Uncertainty principles compared for a quadratic-plus-quartic potential in three dimensions

(a) A particle in three dimensions has H = −∇² + V with V = r⁴ + 4r² (ħ²/2m = 1). E₀ is its lowest energy with angular momentum ℓ = 2. Find which inequalities for the kinetic energy T bound E₀, and how well.
(b) As in (a), with V = 2r⁴ + 4r².
(c) As in (a), with V = 4r⁴ + 4r².

Bounds are rounded outwards (lower ones down, upper ones up). Gaps and percentages come from the rounded numbers as printed.

(a) Writing ψ = r²Yf(r), with Y a spherical harmonic, makes f a radial function in 7 dimensions, with ∇²f = f″ + 6f′/r and weight r⁶.

The radial field r^q has divergence (q + 6)r^(q − 1), so Cauchy–Schwarz gives 4T⟨r^(2q)⟩ ≥ (q + 6)²⟨r^(q − 1)⟩². The power means ⟨r^k⟩^(1/k) grow with k.

Hardy, q = −1. T ≥ (25/4)⟨1/r²⟩, so H ≥ U = r⁴ + 4r² + 25/(4r²), and
  r²(U − 56/5) = r⁶ + 4r⁴ − 56r²/5 + 25/4 = r²(r² − 1)² + 6(r² − 61/60)² + 29/600 ≥ 0
gives E₀ ≥ 56/5 = 11.2.

Coulomb, q = 0. With s = 1/⟨1/r⟩, T ≥ 9/s², while ⟨r⁴⟩ ≥ s⁴ and ⟨r²⟩ ≥ s². So ⟨H⟩ ≥ F = s⁴ + 4s² + 9/s², and
  s²(F − 41/3) = s⁶ + 4s⁴ − 41s²/3 + 9 = s²(s² − 1)² + 6(s² − 11/9)² + 1/27 ≥ 0
gives E₀ ≥ 41/3 > 13.666.

Heisenberg, q = 1. With s = √⟨r²⟩, T ≥ 49/(4s²), while ⟨r⁴⟩ ≥ s⁴ and ⟨r²⟩ = s². So ⟨H⟩ ≥ F = s⁴ + 4s² + 49/(4s²), and
  s²(F − 65/4) = s⁶ + 4s⁴ − 65s²/4 + 49/4 = s²(s² − 3/2)² + 7(s² − 37/28)² + 3/112 ≥ 0
gives E₀ ≥ 65/4 = 16.25.

Upper bound. The mean energy of any trial state is at least E₀. The state f = e^(−ar²/2) has ⟨rⁿ⁺²⟩/⟨rⁿ⟩ = (n + 7)/(2a), and kinetic energy 7a/2. So ⟨H⟩ = 7a/2 + 63/(4a²) + 14/a, which has a minimum near a = 2.71, and a = 8/3 gives E₀ ≤ 28/3 + 567/256 + 21/4 = 12901/768 < 16.799.

A more flexible state does better. Take f = (1 + r²/2)φ with φ = e^(−13r²/8), so that f′/φ = −13r³/8 − 9r/4. Averaging over the normalized φ², ⟨rⁿ⁺²⟩/⟨rⁿ⟩ = 2(n + 7)/13, so ⟨r²⟩ = 14/13, ⟨r⁴⟩ = 252/169, ⟨r⁶⟩ = 5544/2197 and ⟨r⁸⟩ = 11088/2197. Then
  norm = ⟨r⁴/4 + r² + 1⟩ = 63/169 + 14/13 + 1 = 414/169
  kinetic = ⟨169r⁶/64 + 117r⁴/16 + 81r²/16⟩ = 693/104 + 567/52 + 567/104 = 1197/52
  potential = ⟨r⁸/4 + 2r⁶ + 5r⁴ + 4r²⟩ = 2772/2197 + 11088/2197 + 1260/169 + 56/13 = 39704/2197
and E₀ ≤ (1197/52 + 39704/2197)/(414/169) < 16.774.

So 16.250 ≤ E₀ ≤ 16.774, a gap of 3.1% of the height above the bottom of the well. Numerically (uncertified) E₀ ≈ 16.7722. On the same scale the lower bounds 11.200, 13.666 and 16.250 miss it by 33%, 19% and 3.1%, and the upper bounds 16.799 and 16.774 by 0.16% and 0.011%.

(b) Hardy, q = −1. T ≥ (25/4)⟨1/r²⟩, so H ≥ U = 2r⁴ + 4r² + 25/(4r²), and
  r²(U − 97/8) = 2r⁶ + 4r⁴ − 97r²/8 + 25/4 = 2r²(r² − 1)² + 8(r² − 113/128)² + 31/2048 ≥ 0
gives E₀ ≥ 97/8 = 12.125.

Coulomb, q = 0. With s = 1/⟨1/r⟩, T ≥ 9/s², while ⟨r⁴⟩ ≥ s⁴ and ⟨r²⟩ ≥ s². So ⟨H⟩ ≥ F = 2s⁴ + 4s² + 9/s², and
  s²(F − 374/25) = 2s⁶ + 4s⁴ − 374s²/25 + 9 = 2s²(s² − 1)² + 8(s² − 53/50)² + 7/625 ≥ 0
gives E₀ ≥ 374/25 = 14.96.

Heisenberg, q = 1. With s = √⟨r²⟩, T ≥ 49/(4s²), while ⟨r⁴⟩ ≥ s⁴ and ⟨r²⟩ = s². So ⟨H⟩ ≥ F = 2s⁴ + 4s² + 49/(4s²), and
  s²(F − 143/8) = 2s⁶ + 4s⁴ − 143s²/8 + 49/4 = 2s²(s² − 5/4)² + 9(s² − 7/6)² ≥ 0
gives E₀ ≥ 143/8 = 17.875.

Upper bound. The state f = e^(−ar²/2) has ⟨rⁿ⁺²⟩/⟨rⁿ⟩ = (n + 7)/(2a), and kinetic energy 7a/2. So ⟨H⟩ = 7a/2 + 63/(2a²) + 14/a, which has a minimum near a = 3.12, and a = 13/4 gives E₀ ≤ 91/8 + 504/169 + 56/13 = 25235/1352 < 18.665.

A more flexible state does better. Take f = (1 + r²)φ with φ = e^(−2r²), so that f′/φ = −4r³ − 2r. Averaging over the normalized φ², ⟨rⁿ⁺²⟩/⟨rⁿ⟩ = (n + 7)/8, so ⟨r²⟩ = 7/8, ⟨r⁴⟩ = 63/64, ⟨r⁶⟩ = 693/512 and ⟨r⁸⟩ = 9009/4096. Then
  norm = ⟨r⁴ + 2r² + 1⟩ = 63/64 + 7/4 + 1 = 239/64
  kinetic = ⟨16r⁶ + 16r⁴ + 4r²⟩ = 693/32 + 63/4 + 7/2 = 1309/32
  potential = ⟨2r⁸ + 8r⁶ + 10r⁴ + 4r²⟩ = 9009/2048 + 693/64 + 315/32 + 7/2 = 58513/2048
and E₀ ≤ (1309/32 + 58513/2048)/(239/64) = 142289/7648 < 18.605.

So 17.875 ≤ E₀ ≤ 18.605, a gap of 3.9% of the height above the bottom of the well. Numerically (uncertified) E₀ ≈ 18.5988. On the same scale the lower bounds 12.125, 14.960 and 17.875 miss it by 35%, 20% and 3.9%, and the upper bounds 18.665 and 18.605 by 0.36% and 0.033%.

(c) Hardy, q = −1. T ≥ (25/4)⟨1/r²⟩, so H ≥ U = 4r⁴ + 4r² + 25/(4r²), and
  r²(U − 27/2) = 4r⁶ + 4r⁴ − 27r²/2 + 25/4 = 4r²(r² − 3/4)² + 10(r² − 63/80)² + 31/640 ≥ 0
gives E₀ ≥ 27/2 = 13.5.

Coulomb, q = 0. With s = 1/⟨1/r⟩, T ≥ 9/s², while ⟨r⁴⟩ ≥ s⁴ and ⟨r²⟩ ≥ s². So ⟨H⟩ ≥ F = 4s⁴ + 4s² + 9/s², and
  s²(F − 67/4) = 4s⁶ + 4s⁴ − 67s²/4 + 9 = 4s²(s² − 1)² + 12(s² − 83/96)² + 23/768 ≥ 0
gives E₀ ≥ 67/4 = 16.75.

Heisenberg, q = 1. With s = √⟨r²⟩, T ≥ 49/(4s²), while ⟨r⁴⟩ ≥ s⁴ and ⟨r²⟩ = s². So ⟨H⟩ ≥ F = 4s⁴ + 4s² + 49/(4s²), and
  s²(F − 101/5) = 4s⁶ + 4s⁴ − 101s²/5 + 49/4 = (s² − 1)²(4s² + 59/5) + (1/5)(s² − 3/2)² ≥ 0
gives E₀ ≥ 101/5 = 20.2.

Upper bound. The state f = e^(−ar²/2) has ⟨rⁿ⁺²⟩/⟨rⁿ⟩ = (n + 7)/(2a), and kinetic energy 7a/2. So ⟨H⟩ = 7a/2 + 63/a² + 14/a, which has a minimum near a = 3.70, and a = 11/3 gives E₀ ≤ 77/6 + 567/121 + 42/11 = 15491/726 < 21.338.

A more flexible state does better. Take f = (1 + 3r²/4)φ with φ = e^(−9r²/4), so that f′/φ = −27r³/8 − 3r. Averaging over the normalized φ², ⟨rⁿ⁺²⟩/⟨rⁿ⟩ = (n + 7)/9, so ⟨r²⟩ = 7/9, ⟨r⁴⟩ = 7/9, ⟨r⁶⟩ = 77/81 and ⟨r⁸⟩ = 1001/729. Then
  norm = ⟨9r⁴/16 + 3r²/2 + 1⟩ = 7/16 + 7/6 + 1 = 125/48
  kinetic = ⟨729r⁶/64 + 81r⁴/4 + 9r²⟩ = 693/64 + 63/4 + 7 = 2149/64
  potential = ⟨9r⁸/4 + 33r⁶/4 + 10r⁴ + 4r²⟩ = 1001/324 + 847/108 + 70/9 + 28/9 = 3535/162
and E₀ ≤ (2149/64 + 3535/162)/(125/48) < 21.274.

So 20.200 ≤ E₀ ≤ 21.274, a gap of 5.1% of the height above the bottom of the well. Numerically (uncertified) E₀ ≈ 21.2619. On the same scale the lower bounds 13.500, 16.750 and 20.200 miss it by 37%, 21% and 5.0%, and the upper bounds 21.338 and 21.274 by 0.36% and 0.057%.